The saturation field of the spin-½ XXZ chain

Each site n ∈ ℤ has a spin Sₙ of length ½ (ħ = 1), and

H = H₀ − h Sᶻ_total, with H₀ = Σₙ [SˣₙSˣₙ₊₁ + SʸₙSʸₙ₊₁ + 2 SᶻₙSᶻₙ₊₁].

Bracket h_sat, the least h at which the polarized state is a ground state.

Upper bounds are rounded up, after adding a tiny safety margin.

The polarized state has ⟨H₀⟩ = 0.5 per site. A magnon (one spin lowered by a step) of momentum k costs h + T(k), with T(k) = −2 + cos k.

With u = cos k, h + T = h + u − 2. This is h − 1 at k = 0 and h − 3 at k = π. Over all k, the largest root in h occurs at k = π. Below it a magnon lowers the energy, so h_sat ≥ h₁ = 3, where h + T = u + 1.

For each spin let ν = ½ − Sᶻ and β = S⁺. Then, summing the quadratic form over sites, H = const + β†(h + T)β + V, with

V = Σₙ 2 νₙνₙ₊₁.

At h = 3, with |A|² = A†A, β†(h + T)β = Σₙ [(1/2) |S⁺ₙ + S⁺ₙ₊₁|²]. Every part is nonnegative at h₁, so h_sat = h₁ exactly.

For comparison, H is the sum of the translates of

K = Sˣ₁Sˣ₂ + Sʸ₁Sʸ₂ + 2 Sᶻ₁Sᶻ₂ − h[(1/2) (Sᶻ₁ + Sᶻ₂)],

whose polarized state lies below all its states with 1 and 2 magnons beyond h ≈ 3.00000 and 0.000, so h_sat ≤ 3.00001.

With coupling g on SᶻₙSᶻₙ₊₁, the cluster S₁…S₄ confirms each h₁ as h_sat to 0.00001:

g | h₁ | reached at
0.5 | 1.5 | k = π
1 | 2 | k = π
3 | 4 | k = π
4 | 5 | k = π
6 | 7 | k = π